Barta's rule for the spin-1/2 XXZ model on a triangular prism

The bonds ⟨ij⟩ are 1–2, 1–3, 1–4, 2–3, 2–5, 3–6, 4–5, 4–6, 5–6. H = Σ J [SᵢˣSⱼˣ + SᵢʸSⱼʸ + Δ SᵢᶻSⱼᶻ], in the sector whose total Sᶻ is N below its maximum. Does Barta's rule, that E₀ ≥ min Hψ/ψ for positive ψ, apply to the lowest level E₀ of the sector named? Enclose that level.
  (a) N = 2; J = 4 on 1–4, 2–5, 3–6 and 16 elsewhere; Δ = −1/2; even under the site swap (1 4)(2 5)(3 6) and even under the site swap (1 4)(2 6)(3 5)
  (b) N = 2; J = 4 on 1–4, 2–5, 3–6 and 8 elsewhere; Δ = −1/2; even under the site swap (1 4)(2 5)(3 6) and even under the site swap (1 4)(2 6)(3 5)

Bounds are rounded outwards (lower ones down, upper ones up). Percentages come from the rounded numbers as printed.

(a) The amplitudes (with their weights) are ψ₁ on ↓↓↑↑↑↑ (4), ψ₂ on ↓↑↑↓↑↑ (1), ψ₃ on ↓↑↑↑↓↑ (4), ψ₄ on ↑↓↓↑↑↑ (2), ψ₅ on ↑↓↑↑↓↑ (2), ψ₆ on ↑↓↑↑↑↓ (2). The weight w counts the configurations that share an amplitude, up to a sign. H is symmetric for the squared norm Σ wψ², and ⟨H⟩ = Σ wψ(Hψ)/Σ wψ². Now
  (Hψ)₁ = (9/2)ψ₁ + 4ψ₃ + 8ψ₄
  (Hψ)₂ = (5/2)ψ₂ + 32ψ₃
  (Hψ)₃ = 4ψ₁ + 8ψ₂ + (25/2)ψ₃ + 8ψ₅ + 8ψ₆
  (Hψ)₄ = 16ψ₁ − (7/2)ψ₄ + 4ψ₆
  (Hψ)₅ = 16ψ₃ + (5/2)ψ₅ + 16ψ₆
  (Hψ)₆ = 16ψ₃ + 4ψ₄ + 16ψ₅ + (9/2)ψ₆
The rule needs every off-diagonal element of H to be negative or zero. Around ψ₅ → ψ₃ → ψ₆ → ψ₅ the elements are 16, 8, 16. An odd number are positive, and changing the signs of amplitudes keeps the elements' product. So they cannot all be made negative, and the rule does not apply.

For an upper bound, ψ = (−4, −7, 4, 8, 3, −7) has Hψ = (62, 221/2, −54, −120, −81/2, 225/2) and ⟨H⟩ = (−992 − 1547/2 − 864 − 1920 − 243 − 1575)/(64 + 49 + 64 + 128 + 18 + 98) ≤ −15.1247. Yet (1, 1, 3, 1, 1, 3) goes to (49/2, 197/2, 163/2, 49/2, 197/2, 163/2), from which the rule would give the false E₀ ≥ 49/2.

Making every off-diagonal element negative can only lower E₀, as replacing ψ by |ψ| shows, and then the rule holds. That matrix maps (2, 5, 4, 3, 6, 6) to (−31, −231/2, −94, −133/2, −145, −145), so E₀ ≥ −145/6 ≥ −24.1667. Completing squares keeps the signs:
  ⟨ψ|H + 31/2|ψ⟩ = (2/9)(9ψ₂ + 16ψ₃)² + (8/3)(4ψ₁ + 3ψ₄ + ψ₆)² + (16/21)(7ψ₁ + 3ψ₃ − 2ψ₆)² + (4/9)(8ψ₃ + 9ψ₅ + 8ψ₆)² + (16/1449)(32ψ₃ + 23ψ₆)² + (1760/207)ψ₃² ≥ 0,
so E₀ ≥ −31/2.

Hence −15.5 ≤ E₀ ≤ −15.1247, a gap of 3.2% of the trial energy's depth below the best unsymmetrized configuration (at −7/2). Numerically (uncertified) E₀ ≈ −15.1445, so the lower bound has 95% of the slack.

(b) Now
  (Hψ)₁ = (5/2)ψ₁ + 4ψ₃ + 4ψ₄
  (Hψ)₂ = (1/2)ψ₂ + 16ψ₃
  (Hψ)₃ = 4ψ₁ + 4ψ₂ + (13/2)ψ₃ + 4ψ₅ + 4ψ₆
  (Hψ)₄ = 8ψ₁ − (3/2)ψ₄ + 4ψ₆
  (Hψ)₅ = 8ψ₃ + (1/2)ψ₅ + 8ψ₆
  (Hψ)₆ = 8ψ₃ + 4ψ₄ + 8ψ₅ + (5/2)ψ₆
Around ψ₅ → ψ₃ → ψ₆ → ψ₅ the elements are 8, 4, 8, so again the rule does not apply.

For an upper bound, ψ = (−5, −7, 4, 10, 4, −9) has Hψ = (87/2, 121/2, −42, −91, −38, 163/2) and ⟨H⟩ = (−870 − 847/2 − 672 − 1820 − 304 − 1467)/(100 + 49 + 64 + 200 + 32 + 162) ≤ −9.1540. Yet (1, 2, 3, 1, 2, 3) goes to (37/2, 49, 103/2, 37/2, 49, 103/2), from which the rule would give the false E₀ ≥ 103/6.

With its off-diagonal elements made negative, H maps (4, 10, 8, 7, 12, 12) to (−50, −123, −100, −181/2, −154, −158), so E₀ ≥ −79/6 ≥ −13.1667. Better,
  ⟨ψ|H + 19/2|ψ⟩ = (2/5)(5ψ₂ + 8ψ₃)² + 4(2ψ₁ + 2ψ₄ + ψ₆)² + 2(4ψ₁ + 2ψ₃ − ψ₆)² + (4/5)(4ψ₃ + 5ψ₅ + 4ψ₆)² + (2/65)(18ψ₃ + 13ψ₆)² + (496/65)ψ₃² ≥ 0,
so E₀ ≥ −19/2.

Hence −9.5 ≤ E₀ ≤ −9.1540, a gap of 4.5% of the trial energy's depth below the best unsymmetrized configuration (at −3/2). Numerically E₀ ≈ −9.1696, so the lower bound has 95% of the slack.